How low can the lattice energy of rigid-ion Sr₂V₂O₇ be, over all crystal structures?

Ions are modelled as classical hard spheres with central point charges: Sr²⁺ of radius 1.2 Å, V⁵⁺ of radius 0.45 Å and O²⁻ of radius 1.4 Å. Two ions that don't overlap have the energy Z_i Z_j/r, with r in Å, so the unit is e²/(4πε₀ Å), about 14.4 eV. The radii only define a model, which needn't reproduce a real compound. Bound E₀, the infimum of the Ewald energy per formula unit over all periodic arrangements with the composition Sr₂V₂O₇, at any density and with any cell.

Bounds are rounded outwards (lower ones down, upper ones up). Gaps come from the printed bounds.

Onsager spreads each charge over its ion's surface. By Newton's theorem no pair energy changes, and the total with the self-energies Z²/(2R) is a nonnegative field energy. So E₀ ≥ −(8/1.2 + 50/0.45 + 28/1.4)/2 ≈ −(6.6667 + 111.1111 + 20)/2 ≥ −68.9. Shells of like sign may overlap, since that only lowers their repulsion. So the cations' shells can grow by δ if the anions' shrink by δ. The best δ solves 8/(1.2 + δ)² + 50/(0.45 + δ)² = 28/(1.4 − δ)², and δ = 0.62 gives E₀ ≥ −(8/1.82 + 50/1.07 + 28/0.78)/2 ≈ −(4.3956 + 46.729 + 35.8974)/2 ≥ −43.6.

The contact distances are Sr–Sr 2.4, Sr–V 1.65, Sr–O 2.6, V–V 0.9, V–O 1.85, O–O 2.8, and the radius ratios are 0.86 and 0.32. Each structure type (or its antitype) below has its free parameters tuned within a range and is shrunk until ions touch. Only the nearest shells are listed.
type | O around Sr | O around V | touching, to 0.5% | volume (Å³) | E, at most
pyrochlore | 2 at 2.60, 6 at 3.25 | 6 at 2.19, 6 at 4.13 | Sr–O | 216 | −29.60
The first is Fd-3m (origin choice 1) with a = 12.01, Sr at (5/8, 5/8, 5/8), V at (1/8, 1/8, 1/8), O at (0.17, 0, 0) and (1/2, 1/2, 1/2).
The pyrochlore type lies 14 above the better smearing bound. No shells overlap in it, so all of that is field energy.

More generally, replace each pair energy by a smooth h_ij(r) that is no larger beyond contact. If the matrix of Fourier transforms ĥ_ij(k) is positive semidefinite, the sum of h over all pairs and self-pairs is a sum of squares over k, so E₀ ≥ −[2h_SrSr(0) + 2h_VV(0) + 7h_OO(0)]/2. A semidefinite program takes h_ij as a Gaussian-smoothed pair energy plus a polynomial in r² times a Gaussian, and interval arithmetic verifies it. Its dual is the relaxed optimum, a set of neighbour shells (uncertified, and counted only above 0.02 neighbours) that no crystal need have. Gaps are relative to the best lattice energy found.
method | O touching Sr | O touching V | h_SrSr(0), h_VV(0), h_OO(0) | lower bound | gap | seconds (per Gaussian width)
ionic radii | – | – | 3.333, 55.556, 2.857 | −68.9 | 133% | –
shifted radii | – | – | 2.198, 23.364, 5.128 | −43.6 | 47% | –
degree 3 | 0 | 8.26 | 1.909, 17.029, 5.115 | −36.85 | 24% | 2.4
degree 7 | 2.58 | 7.09 | 1.795, 16.757, 4.929 | −35.81 | 21% | 3.6
degree 15 | 2.59 | 7.01 | 1.782, 16.747, 4.913 | −35.73 | 21% | 3.8
degree 23 | 2.59 | 7.01 | 1.782, 16.748, 4.912 | −35.73 | 21% | 12
So −35.73 ≤ E₀ ≤ −29.60.

nearest shells | relaxed optimum | pyrochlore type
Sr around Sr | 1.4 at 4.84, 1.91 at 5.81 | 6 at 4.25, 12 at 7.35
V around Sr | 2.84 at 4.11, 2.73 at 6.28 | 6 at 4.25, 6 at 6.00
O around Sr | 2.59 at 2.60, 6.76 at 4.48 | 2 at 2.60, 6 at 3.25
V around V | 9.35 at 3.39, 4.1 at 4.14 | 6 at 4.25, 12 at 7.35
O around V | 7.01 at 1.85, 25.5 at 3.72 | 6 at 2.19, 6 at 4.13
O around O | 12.5 at 2.80, 11.7 at 4.25 | 3.43 at 2.89, 3.43 at 3.30
Without the hard cores between like charges, the bound falls to −38.97, and the optimum has O–O pairs at 2.07.